N-representability conditions along a potential curve: starting from one C–Cl σ bond and one C–N σ bond of the cation CC([NH3+])Cl with its C2–Cl bond stretched to 2.15 Å

We compare three geometries.
A. The cation C₂H₇ClN⁺ (SMILES CC([NH3+])Cl, with its heavy atoms numbered from the left), with its C2–Cl bond stretched from 1.80 to 2.15 Å. Bond lengths in Å: C2–N 1.50.
B. The cation C₂H₇ClN⁺, with its C2–Cl bond stretched from 1.80 to 2.60 Å. Bond lengths in Å: C2–N 1.50.
C. The cation C₂H₇ClN⁺, with its C2–Cl bond stretched from 1.80 to 3.80 Å. Bond lengths in Å: C2–N 1.51.

We keep 4 electrons in 4 localized RHF/cc-pVDZ orbitals, and freeze the other 38. Filled in the mean field: 1 = σ(C2–N), 2 = σ(C2–Cl). Empty: 3 = σ*(C2–Cl), 4 = σ*(C2–N).

H = Σ h_pq E_pq + ½ Σ (pq|rs)(E_pq E_rs − δ_qr E_ps), where E_pq = a_p†a_q + b_p†b_q, and a and b annihilate up and down electrons. Our bounds are for this finite model, defined by these rounded integrals, with h_pq = h_qp, (pq|rs) = (qp|rs) = (rs|pq) and all others zero. Repulsion integrals under 10 were replaced by their mean field. All energies are in millihartree. H leaves out the nuclear repulsion and the frozen electrons' energy, which change with the geometry, so only the gaps can be compared between geometries. Each integral is given at A/B/C.
h11 = −2497/−2434/−2360, h22 = −1903/−1607/−1310, h33 = −1575/−1519/−1396, h44 = −1569/−1500/−1416, h12 = −74/−48/−26, h13 = −23/−11/7, h14 = −52/−30/−15, h23 = −203/−204/−247, h24 = −40/−43/−32, h34 = −43/−59/−36
(11|11) = 751/749/747, (11|22) = 318/282/243, (11|33) = 375/370/344, (11|44) = 642/645/642, (22|22) = 512/426/341, (22|33) = 467/401/336, (22|44) = 351/306/263, (33|33) = 496/462/399, (33|44) = 427/417/385, (44|44) = 639/640/639
(13|13) = 15/15/15, (14|14) = 159/161/159, (23|23) = 139/140/168, (24|24) = 13/11/11, (34|34) = 27/26/24
(11|13) = −14/−14/−21, (11|14) = −62/−61/−61, (11|23) = 106/116/141, (11|24) = 26/28/23, (11|34) = 28/15/23, (22|12) = 13/10/0, (22|13) = 24/18/14, (22|14) = 57/46/38, (22|23) = 0/−18/−25, (22|34) = 0/10/0, (33|12) = 14/13/13, (33|13) = 20/14/14, (33|14) = 83/81/70, (33|23) = 62/70/73, (44|13) = 0/0/−12, (44|14) = 14/11/12, (44|23) = 131/139/165, (44|24) = 13/19/12
(12|13) = 10/10/10, (12|14) = 12/13/13, (12|23) = 12/10/13, (12|34) = 11/10/10, (13|14) = 18/13/18, (13|34) = 14/16/13, (14|23) = 40/40/43, (14|34) = −13/−10/−13, (24|34) = 18/16/16

We want one set of conditions that bounds the energy E of the lowest singlet well at all three geometries. Which are needed where? The variational 2-RDM (two-electron reduced density matrix) lower bound, or bootstrap, is a semidefinite program. Its unknowns are the one- and two-body moments (expectation values), and it minimizes ⟨H⟩ under conditions that the true state meets. The moments that it finds, the minimizer, need not be those of any state. They can be taken real, and averaged over spin rotations. We start with the sum rules ⟨N⟩ = 4, ⟨E_pq N⟩ = 4⟨E_pq⟩ and ⟨S²⟩ = 0, and with ⟨O†O⟩ ≥ 0 for every O that removes two electrons (the P condition), adds two (Q) or moves one (G). At each step we try further conditions, going on to larger ones, up to a limit, if none gains much. We shortlist them by their results, and from that list keep the cheapest that lowers the largest gap at least three quarters as much as the best.

For orbital 1, say, α1 = a1†a1, β1 = b1†b1, α1′ = 1 − α1, n1 = E11, m1 = 2 − n1, S1 is its spin, and z1, s1 and d1 project on zero, single and double occupation. Numbers are computed in floating point unless they are called proved. Proved bounds are rounded outwards. Unproved energies and gains can be off by 1 in their last digit, as we round them so that they add up. Working uses the printed numbers, an expectation value given without working uses the unrounded moments, and a 0 may be a small number rounded.

The upper bounds come from trial states. Their main configurations are given as the number of electrons in each orbital, with their weights rounded down.
At A, the lowest singlet eigenvector is at −6304.839, with 2200 96.4%, 2020 2.5%, 0202 0.69%, 1111 0.16%, 2110 0.07%, 0211 0.02%.
At B, the lowest singlet eigenvector is at −5832.966, with 2200 92.1%, 2020 6.2%, 0202 0.67%, 2110 0.61%, 1111 0.16%, 0022 0.04%.
At C, the lowest singlet eigenvector is at −5389.763, with 2200 73.3%, 2020 22.4%, 2110 3.3%, 0202 0.52%, 0022 0.15%, 1111 0.11%.

Step 1. P, Q and G leave gaps of 0.493, 0.694 and 1.009.

We look at A. We show a few of the moments, rounded, in units of 10⁻⁴. We mostly pick ones that differ a lot from the trial state's, or that a test below depends on.
moment | meaning | trial state | minimizer
m1m2 | holes in σ(C2–N) times holes in σ(C2–Cl) | 26 | 38
m2n3 | holes in σ(C2–Cl) times electrons in σ*(C2–Cl) | 1042 | 1057
m2n4 | holes in σ(C2–Cl) times electrons in σ*(C2–N) | 26 | 39
n3n4 | electrons in σ*(C2–Cl) times electrons in σ*(C2–N) | 27 | 39
E41² | a pair from σ(C2–N) to σ*(C2–N) | −1682 | −1702
E43² | a pair from σ*(C2–Cl) to σ*(C2–N) | 31 | 76
E31E42 | electrons from σ(C2–N) to σ*(C2–Cl) and from σ(C2–Cl) to σ*(C2–N) | 326 | 216
Against the trial state, the minimizer changes the terms of H that move no electrons by +0.82. Among the others, it saves most on moving two electrons from σ(C2–N) and σ(C2–Cl) to σ*(C2–Cl) and σ*(C2–N) (−0.45), then a pair from σ(C2–N) to σ*(C2–N) (−0.32), then a pair from σ(C2–Cl) to σ*(C2–N) (−0.25).

To find the numbered tests, we scan thousands of simple inequalities at the minimizer, and pick a few that it breaks, favouring short ones with a large estimated gain. For contrast, we sometimes add one that it meets.

Erdahl's T2 condition is ⟨O†O + OO†⟩ ≥ 0 for any sum O of products of a creator followed by two annihilators. The three-body terms cancel.
(1) This tests the amplitude for moving a pair from σ*(C2–Cl) to σ*(C2–N) with the T2 operators u = b4†a2a3, v = b4†a1a4 and w = b3†a2a4, writing (u,v) for ⟨u†v + vu†⟩.
(u,u) = ⟨α2α3β4′ + α2′α3′β4⟩ = ⟨½ n3 − ¼ m2n3 + ¼ m2n4 − ¼ n3n4 + ⅓ S2·S3 + ⅓ S2·S4 + ⅓ S3·S4⟩ = ½(543) − ¼(1057) + ¼(39) − ¼(39) + ⅓(−17) + ⅓(3) + ⅓(−5) ≈ 0.9
(v,v) = ⟨α1α4β4′ + α1′α4′β4⟩ = ⟨½ n4 − d4 + ⅔ S1·S4⟩ = ½(170) − 76 + ⅔(−12) = 1
(w,w) = ⟨α2β3′α4 + α2′β3α4′⟩ = ⟨½ n4 + ¼ m2n3 − ¼ m2n4 − ¼ n3n4 + ⅓ S2·S3 + ⅓ S2·S4 + ⅓ S3·S4⟩ = ½(170) + ¼(1057) − ¼(39) − ¼(39) + ⅓(−17) + ⅓(3) + ⅓(−5) ≈ 323
(u,v) = ⟨a1†a4†a3a2⟩ = ⟨⅙ E12E43 − ⅙ E42E13⟩ = ⅙(−13) − ⅙(−12) ≈ −0.2
(u,w) = ⟨−a4†b4†b3a3⟩ = ⟨−½ E43²⟩ = −½(76) = −38
(v,w) = ⟨−a2†b4†b3a1⟩ = ⟨−⅓ E21E43 − ⅙ E41E23⟩ = −⅓(−157) − ⅙(211) ≈ 17.2
For O = 9u − 6v + w, (O,O) = 81(0.9) + 36(1) + 323 − 108(−0.2) + 18(−38) − 12(17.2) ≈ −437, which is impossible. The trial state gives 177. Mixing in 437/614 ≈ 71% of the trial state would repair it, so alone it can close at most that much of the gap.

We look at B.
moment | meaning | trial state | minimizer
d4 | σ*(C2–N) doubly occupied | 73 | 78
S1·S3 | spin correlation of σ(C2–N) and σ*(C2–Cl) | 2 | 9
S2·S4 | spin correlation of σ(C2–Cl) and σ*(C2–N) | 2 | 9
E41² | a pair from σ(C2–N) to σ*(C2–N) | −1695 | −1721
E31E42 | electrons from σ(C2–N) to σ*(C2–Cl) and from σ(C2–Cl) to σ*(C2–N) | 268 | 38
Against the trial state, the minimizer changes the terms of H that move no electrons by +1.21. Among the others, it saves most on moving two electrons from σ(C2–N) and σ(C2–Cl) to σ*(C2–Cl) and σ*(C2–N) (−0.67), then a pair from σ(C2–N) to σ*(C2–N) (−0.41), then a pair from σ(C2–Cl) to σ*(C2–Cl) (−0.29).

(2) The spin of σ(C2–Cl) can couple to σ*(C2–N) only while that holds one electron, and S2·S4 is −¾ in a singlet and ¼ in a triplet. So S2·S4 ≤ ¼ s4.
⟨¼ s4 − S2·S4⟩ = ¼(20) − 9 = −4, which is impossible. The trial state gives 3.3.

We look at C.
moment | meaning | trial state | minimizer
d4 | σ*(C2–N) doubly occupied | 70 | 79
n4 | electrons in σ*(C2–N) | 155 | 169
m1n4 | holes in σ(C2–N) times electrons in σ*(C2–N) | 296 | 326
E21E43 | electrons from σ(C2–N) to σ(C2–Cl) and from σ*(C2–Cl) to σ*(C2–N) | −302 | −525
E31E42 | electrons from σ(C2–N) to σ*(C2–Cl) and from σ(C2–Cl) to σ*(C2–N) | −8 | −258
Against the trial state, the minimizer changes the terms of H that move no electrons by +1.30. Among the others, it saves most on moving two electrons from σ(C2–N) and σ(C2–Cl) to σ*(C2–Cl) and σ*(C2–N) (−0.95), then a pair from σ(C2–N) to σ*(C2–N) (−0.73), then a pair from σ(C2–N) to σ*(C2–Cl) (−0.39).

(3) This tests the amplitude for moving two electrons from σ(C2–N) and σ*(C2–Cl) to σ(C2–Cl) and σ*(C2–N) with the T2 operators u = b2†a2a3, v = b2†a1a4 and w = b1†a2a4.
(u,u) = ⟨α2β2′α3 + α2′β2α3′⟩ = ⟨½ m2 − z2 + ⅔ S2·S3⟩ = ½(4872) − 2262 + ⅔(−261) = 0
(v,v) = ⟨α1β2′α4 + α1′β2α4′⟩ = ⟨½ m1 − ¼ m1m2 − ¼ m1n4 + ¼ m2n4 + ⅓ S1·S2 + ⅓ S1·S4 + ⅓ S2·S4⟩ = ½(172) − ¼(95) − ¼(326) + ¼(96) + ⅓(−6) + ⅓(−7) + ⅓(5) ≈ 2.1
(w,w) = ⟨β1′α2α4 + β1α2′α4′⟩ = ⟨½ m2 − ¼ m1m2 + ¼ m1n4 − ¼ m2n4 + ⅓ S1·S2 + ⅓ S1·S4 + ⅓ S2·S4⟩ = ½(4872) − ¼(95) + ¼(326) − ¼(96) + ⅓(−6) + ⅓(−7) + ⅓(5) ≈ 2467
(u,v) = ⟨a1†a4†a3a2⟩ = ⟨⅙ E12E43 − ⅙ E42E13⟩ = ⅙(1) − ⅙(4) = −0.5
(u,w) = ⟨−a4†b2†b1a3⟩ = ⟨−⅓ E21E43 − ⅙ E41E23⟩ = −⅓(−525) − ⅙(374) ≈ 113
(v,w) = ⟨−a2†b2†b1a1⟩ = ⟨−½ E21²⟩ = −½(208) = −104
For O = 20u − 11v − w, (O,O) = 400(0) + 121(2.1) + 2467 − 440(−0.5) − 40(113) + 22(−104) ≈ −3867, which is impossible. The trial state gives 1431. So alone it can close at most 3867/5298 ≈ 73% of the gap.

(4) An odd number of electrons in σ(C2–Cl), σ*(C2–Cl) and σ*(C2–N) leaves a net spin. With Y = m2 − n3 − n4 + 1 and T = S2 + S3 − S4, Y + 2Tz is odd, so its square is at least 1, and averaging over rotations gives 3Y² + 4T² ≥ 3.
⟨Y²⟩ = ⟨1 + 3 m2 − n3 − n4 + 2 z2 + 2 d3 + 2 d4 − 2 m2n3 − 2 m2n4 + 2 n3n4⟩ = 9986
⟨T²⟩ = ⟨¾ s2 + ¾ s3 + ¾ s4 + 2 S2·S3 − 2 S2·S4 − 2 S3·S4⟩ = 12.5
⟨3Y² + 4T² − 3⟩ = 3(9986) + 4(12.5) − 30000 = 8, so it holds. The trial state gives 69.

(5) W = S1·S4 − S2·S4 vanishes unless σ*(C2–N) has an unpaired electron. If only orbital 1 has one too, W ≥ −¾, and if only 2 has, W ≥ −¼. If both have, W is 0 in the quartet and ±½√3 in the doublets. So, rounding down, W ≥ −⅞ s4.
⟨⅞ s4 + S1·S4 − S2·S4⟩ = ⅞(10) + (−7) − 5 = −3.25, which is impossible. The trial state gives 4.

T1 is like T2, but for products of three annihilators. Braces limit O to some orbitals. Three sets in braces give the orbitals for each of O's three factors. Doublet or quartet limits O to that spin. We can ask that a few orbitals have a positive reduced density matrix, with only the electron numbers and spins that the other orbitals can complete. Its higher moments are new unknowns, shared with any other condition on those orbitals.
A condition's cost is its number of Lagrange multipliers: one for an equation or inequality, and r(r + 1)/2 for each spin block with r rows, which makes 424 for P, Q and G. Its gain is the rise in the bound when we add it and solve again.
To search for good orbitals for a type of condition, we estimate the gains of many choices at one geometry, solve with up to three of the most promising, and list the best at that geometry. Other candidates may just take the orbitals of a numbered test. In all we solve with 23 conditions, and list 11.
condition | cost | gain at A | gain at B | gain at C | largest gap
(1) alone | 1 | 0.090 | 0.093 | 0.002 | 1.007
(3) alone | 1 | 0.033 | 0.144 | 0.210 | 0.799
(2) for every choice of orbitals | 12 | 0.000 | 0.017 | 0.010 | 0.999
(4) for every choice of orbitals | 12 | 0.000 | 0.000 | 0.000 | 1.009
T1 on {1}{3}{2,4} | 13 | 0.001 | 0.048 | 0.050 | 0.959
density matrix of {2,4} | 15 | 0.000 | 0.028 | 0.011 | 0.998
(5) for every choice of orbitals | 24 | 0.000 | 0.024 | 0.011 | 0.998
T1 on {2}{1,3}{1,4} | 34 | 0.043 | 0.115 | 0.347 | 0.662
T2 on {2,4} | 39 | 0.000 | 0.005 | 0.004 | 1.005
quartet T2 on {1,2,3} | 45 | 0.122 | 0.092 | 0.171 | 0.838
T2 on {3,4}†{4}{1,2} | 46 | 0.047 | 0.047 | 0.117 | 0.892
We keep T1 on {2}{1,3}{1,4}, and the gaps become 0.450, 0.579 and 0.662.

Step 2. The largest gap is at C.
moment | meaning | trial state | minimizer
n3 | electrons in σ*(C2–Cl) | 4873 | 4863
m1n3 | holes in σ(C2–N) times electrons in σ*(C2–Cl) | 90 | 69
m1n4 | holes in σ(C2–N) times electrons in σ*(C2–N) | 296 | 314
m2n4 | holes in σ(C2–Cl) times electrons in σ*(C2–N) | 83 | 62
E41E32 | electrons from σ(C2–N) to σ*(C2–N) and from σ(C2–Cl) to σ*(C2–Cl) | −486 | −610

(6) This tests the amplitude for moving two electrons from σ(C2–N) and σ(C2–Cl) to σ*(C2–Cl) and σ*(C2–N) with the T2 operators u = E21a4, v = E31a1 and w = E34a4.
(u,u) = ⟨m1 − ½ m1m2 − ½ m1n4 + ½ m2n4 − 2 S1·S2⟩ = 170 − ½(62) − ½(314) + ½(62) − 2(−5) = 23
(v,v) = ⟨1 − m1 − ½ n3 + z1 + ½ m1n3⟩ = 10000 − 170 − ½(4863) + 75 + ½(69) = 7508
(w,w) = ⟨½ n3 + d4 − ½ n3n4⟩ = ½(4863) + 74 − ½(63) = 2474
(u,v) = ⟨−½ E31E42 − ½ E41E32⟩ = −½(−100) − ½(−610) = 355
(u,w) = ⟨½ E21E43⟩ = ½(−432) = −216
(v,w) = ⟨½ E41²⟩ = ½(−1683) = −841.5
For O = 20u − v + w, (O,O) = 400(23) + 7508 + 2474 − 40(355) + 40(−216) − 2(−841.5) = −1975, which is impossible. The trial state gives 5153. So alone it can close at most 1975/7128 ≈ 28% of the gap.

(7) This tests the amplitude for moving an electron from σ(C2–Cl) to σ*(C2–N) with the T2 operators u = b4†a2a3, v = b1†a1a3 and w = b2†a2a4.
(u,u) = ⟨α2α3β4′ + α2′α3′β4⟩ = ⟨½ n3 − ¼ m2n3 + ¼ m2n4 − ¼ n3n4 + ⅓ S2·S3 + ⅓ S2·S4 + ⅓ S3·S4⟩ = ½(4863) − ¼(9370) + ¼(62) − ¼(63) + ⅓(−256) + ⅓(1) + ⅓(−6) = 1.75
(v,v) = ⟨α1β1′α3 + α1′β1α3′⟩ = ⟨½ m1 − z1 + ⅔ S1·S3⟩ = ½(170) − 75 + ⅔(−1) ≈ 9.3
(w,w) = ⟨α2β2′α4 + α2′β2α4′⟩ = ⟨½ m2 − z2 + ⅔ S2·S4⟩ = ½(4858) − 2256 + ⅔(1) ≈ 174
(u,v) = ⟨−a1†b4†b1a2⟩ = ⟨⅙ E42m1 − ⅓ E41E12⟩ = ⅙(4) − ⅓(−15) ≈ 5.7
(u,w) = ⟨−a4†b4†b2a3⟩ = ⟨−½ E42E43⟩ = −½(−29) = 14.5
(v,w) = 0
For O = 14u − 7v − w, (O,O) = 196(1.75) + 49(9.3) + 174 − 196(5.7) − 28(14.5) + 14(0) = −550.5, which is impossible. The trial state gives 271. So alone it can close at most 550.5/821.5 ≈ 67% of the gap.

We solve with 15 conditions, and list 9.
condition | cost | gain at A | gain at B | gain at C | largest gap
(6) alone | 1 | 0.000 | 0.000 | 0.004 | 0.658
(7) alone | 1 | 0.000 | 0.002 | 0.017 | 0.645
T2 on {4}†{2,3}{2,3} | 11 | 0.000 | 0.000 | 0.001 | 0.661
density matrix of {1,2} | 15 | 0.000 | 0.000 | 0.000 | 0.662
(7) for every choice of orbitals | 24 | 0.000 | 0.002 | 0.017 | 0.645
T1 on {2}{2,3}{1,2,4} | 31 | 0.022 | 0.076 | 0.151 | 0.511
T1 on {1,2,4} | 37 | 0.114 | 0.054 | 0.064 | 0.598
T1 on {1,3}{2,4}{2,4} | 39 | 0.063 | 0.104 | 0.024 | 0.638
T2 on {2,3}†{1,4}{1,4} | 39 | 0.013 | 0.007 | 0.029 | 0.633
We keep T1 on {2}{2,3}{1,2,4}, and the gaps become 0.428, 0.503 and 0.511.

Step 3. The largest gap is at C.
moment | meaning | trial state | minimizer
n3 | electrons in σ*(C2–Cl) | 4873 | 4866
m1m2 | holes in σ(C2–N) times holes in σ(C2–Cl) | 82 | 43
m2n4 | holes in σ(C2–Cl) times electrons in σ*(C2–N) | 83 | 45
n3n4 | electrons in σ*(C2–Cl) times electrons in σ*(C2–N) | 84 | 45
E31E42 | electrons from σ(C2–N) to σ*(C2–Cl) and from σ(C2–Cl) to σ*(C2–N) | −8 | −117

(8) This tests the amplitude for moving an electron from σ(C2–Cl) to σ*(C2–N) with the T2 operators u = b4†a2a3, v = b4†a3a4 and w = b3†a3a4.
(u,u) = ⟨α2α3β4′ + α2′α3′β4⟩ = ⟨½ n3 − ¼ m2n3 + ¼ m2n4 − ¼ n3n4 + ⅓ S2·S3 + ⅓ S2·S4 + ⅓ S3·S4⟩ = ½(4866) − ¼(9372) + ¼(45) − ¼(45) + ⅓(−259) + ⅓(3) + ⅓(−8) = 2
(v,v) = ⟨α3α4β4′ + α3′α4′β4⟩ = ⟨½ n4 − d4 + ⅔ S3·S4⟩ = ½(164) − 73 + ⅔(−8) ≈ 3.7
(w,w) = ⟨α3β3′α4 + α3′β3α4′⟩ = ⟨½ n3 − d3 + ⅔ S3·S4⟩ = ½(4866) − 2255 + ⅔(−8) ≈ 173
(u,v) = ⟨−a4†a2α3 + a4†a2β4⟩ = ⟨½ E42n4 − ⅙ E42n3 + ⅙ E32E43⟩ = ½(5) − ⅙(−5) + ⅙(4) = 4
(u,w) = ⟨a4†b4†b3a2⟩ = ⟨½ E42E43⟩ = ½(−32) = −16
(v,w) = ⟨b4†b3 − b4†b3α3 − b4†b3α4⟩ = ⟨½ E43 − ½ E43n4 − ½ n3E43⟩ = ½(19) − ½(10) − ½(21) = −6
For O = 15u − 12v + w, (O,O) = 225(2) + 144(3.7) + 173 − 360(4) + 30(−16) − 24(−6) ≈ −620, which is impossible. The trial state gives 320. So alone it can close at most 620/940 ≈ 66% of the gap.

T2′ extends T2 by letting each of its two squares add its own single annihilators, on any of the same orbitals, to O.
We solve with 30 conditions, and list 12. From a long list like this one we also drop some at random, but never the best of all at that geometry.
condition | cost | gain at A | gain at B | gain at C | largest gap
(8) alone | 1 | 0.000 | 0.001 | 0.009 | 0.502
quartet T2 on {1,2} | 3 | 0.000 | 0.000 | 0.000 | 0.511
T1 on {3}{4}{2,3,4} | 11 | 0.000 | 0.000 | 0.014 | 0.503
(8) for every choice of orbitals | 24 | 0.000 | 0.001 | 0.009 | 0.502
T1 on {1,3,4} | 37 | 0.077 | 0.074 | 0.040 | 0.471
T1 on {1,2,3} | 37 | 0.095 | 0.037 | 0.081 | 0.466
quartet T2 on {1,2,4} | 45 | 0.084 | 0.068 | 0.048 | 0.463
T2 on {1,3}†{1}{2,4} | 46 | 0.048 | 0.043 | 0.002 | 0.509
density matrix of {1,3,4} | 78 | 0.191 | 0.187 | 0.216 | 0.316
T2′ on {1,2} | 81 | 0.000 | 0.000 | 0.000 | 0.511
all of T1 | 220 | 0.347 | 0.386 | 0.398 | 0.117
T2′ on {1,2,3}†{4}{1,3} | 231 | 0.048 | 0.017 | 0.059 | 0.486
We keep all of T1, and the gaps become 0.081, 0.117 and 0.113.

The non-parallelity error, the largest gap less the smallest, has gone from 0.516 to 0.036. For comparison, P, Q and G would leave 0.000, 0.000 and 0.000 with all of T2′ at a cost of 2928.

For the conditions that we kept, the Lagrange multipliers write H as a constant plus terms with nonnegative expectation values (a sum-of-squares certificate, too long to print). Rounding them and the trial states, checking in exact arithmetic and rounding the result outwards proves −6304.921 ≤ E(A) ≤ −6304.839, −5833.084 ≤ E(B) ≤ −5832.966 and −5389.877 ≤ E(C) ≤ −5389.763.
Evaluating the certificate in the trial state shows where the remaining gap at B is, rounded so as to add up: 0.001 in P, 0.018 in Q, 0.088 in G and 0.010 in all of T1. The other conditions have under 0.001 each.